Weighted Anderson clusters for the spin-3/2 Heisenberg ladder with staggered dimerization

Each cell n ∈ ℤ has spins aₙ and bₙ of length 3/2 (ħ = 1), and

H = Σₙ [bₙ·aₙ₊₁ + 0.5 aₙ·bₙ₊₁ + 2 aₙ·bₙ].

Bound the ground-state energy per cell, e, by sharing each coupling among its copies in a finite cluster, equally and then optimally.

Gaps and percentage ranges come from the printed, rounded bounds, and the ranges are rounded outwards (lower ends down, upper ends up).

If the translates of K add up to H, then e is at least K's lowest level. All bounds are verified and rounded outwards. On the consecutive sites a₁, b₁, a₂, b₂ (written a₁…b₂), equal shares give

K = b₁·a₂ + (1/2) a₁·b₂ + a₁·b₁ + a₂·b₂.

For total spin 0, with a₁ + b₁ of length 0, 1, 2 or 3, the matrix is [[−15/2, 15√3/8, 0, 0], [15√3/8, −25/4, 3√15/5, 0], [0, 3√15/5, −15/4, 9√35/40], [0, 0, 9√35/40, 0]]. The lowest sectors of K begin at −10.538 for total spin 0 (4 multiplets), −9.712 for 1 (9), −8.040 for 2 (11) and −5.482 for 3 (10). So e ≥ −10.538.

On a₁…a₃, equal shares give

K = (1/2) (b₁·a₂ + b₂·a₃ + a₁·b₂) + a₁·b₁ + a₂·b₂.

The lowest sectors of K begin at −8.981 for total spin ½ (20 multiplets), −10.025 for 3/2 (34), −8.811 for 5/2 (36) and −6.917 for 7/2 (30). So e ≥ −10.025.

The lowest multiplet has ⟨b₁·a₂⟩ = −2.557 and ⟨b₂·a₃⟩ = −2.511; ⟨a₁·b₁⟩ = −3.25 and ⟨a₂·b₂⟩ = −3.05. To first order, moving part of a positive coupling to a copy with a higher mean raises the level. Optimizing and rounding gives

K = 0.3 b₁·a₂ + 0.7 b₂·a₃ + 0.5 a₁·b₂ + 0.4 a₁·b₁ + 1.6 a₂·b₂.

The lowest sectors of K begin at −8.936 for total spin ½, −9.956 for 3/2, −9.268 for 5/2 and −8.203 for 7/2. So e ≥ −9.956.

Matrix-product states of bond dimension χ give e ≤ −9.161 (χ = 2), −9.543 (χ = 4), −9.609 (χ = 8), −9.625 (χ = 16), −9.631 (χ = 32) and −9.632 (χ = 48). For 5 of the 7 clusters tried, picked by their results, the table has the lower bound with equal shares, that level's total spin, and the bound with optimized shares. A gap is the distance to −9.632 as a fraction of |e| ≈ 9.632.

cluster | spins | states | equal shares | total spin | gap | optimized | gap | time
a₁…b₂ | 4 | 256 | −10.538 | 0 | 9.4% | −10.538 | 9.4% | 0.01 s
a₁…a₃ | 5 | 1024 | −10.025 | 3/2 | 4.1% | −9.956 | 3.4% | 0.07 s
a₁…b₃ | 6 | 4096 | −10.113 | 0 | 5.0% | −9.956 | 3.4% | 0.2 s
b₁…a₄ | 6 | 4096 | −9.956 | 0 | 3.4% | −9.956 | 3.4% | 0.1 s
a₁…a₄ | 7 | 16384 | −9.891 | 3/2 | 2.7% | −9.812 | 1.9% | 0.8 s

So −9.812 ≤ e ≤ −9.632. The lower bound comes from the row a₁…a₄, whose shares are listed below. On a₁…b₃ optimizing gains 0.157. With the rest kept equal, reweighting bₙ·aₙ₊₁ alone recovers under 0.1% of the unrounded gain; aₙ·bₙ₊₁ alone, under 0.1%; aₙ·bₙ alone, over 99.9%.

On a₁…a₄, the rounded shares below, listed from left to right, prove e ≥ −9.812. At the optimum, some state of the lowest level gives all copies of a term one mean. The means are uncertified.

term | copies' means at equal shares | new shares | common mean at the optimum | trial state
bₙ·aₙ₊₁ | −2.39, −2.44, −2.60 | 0.32, 0.4, 0.28 | −2.435 | −2.327
aₙ·bₙ₊₁ | −2.28, −2.15 | 0.17, 0.33 | −2.193 | −2.045
aₙ·bₙ | −3.32, −3.06, −3.08 | 0.2, 1.02, 0.78 | −3.140 | −3.142

The classical energy is −7.875, so fluctuations deepen it by 22.3 to 24.6%. Linear spin-wave theory gives −9.4795, above [−9.812, −9.632].

With coupling J on aₙ·bₙ, the cluster a₁…a₃ has these rounded best shares. The upper bounds use χ ≤ 16.

J | equal-share bound | shares of bₙ·aₙ₊₁ | aₙ·bₙ | e ≥ | e ≤
0.5 | −5.702 | 0.1, 0.9 | −0.05, 0.55 | −5.583 | −5.314
1 | −7.019 | 0.2, 0.8 | 0.1, 0.9 | −6.937 | −6.635
3 | −13.270 | 0.4, 0.6 | 0.7, 2.3 | −13.199 | −12.877
4 | −16.654 | 0.4, 0.6 | 0.9, 3.1 | −16.576 | −16.290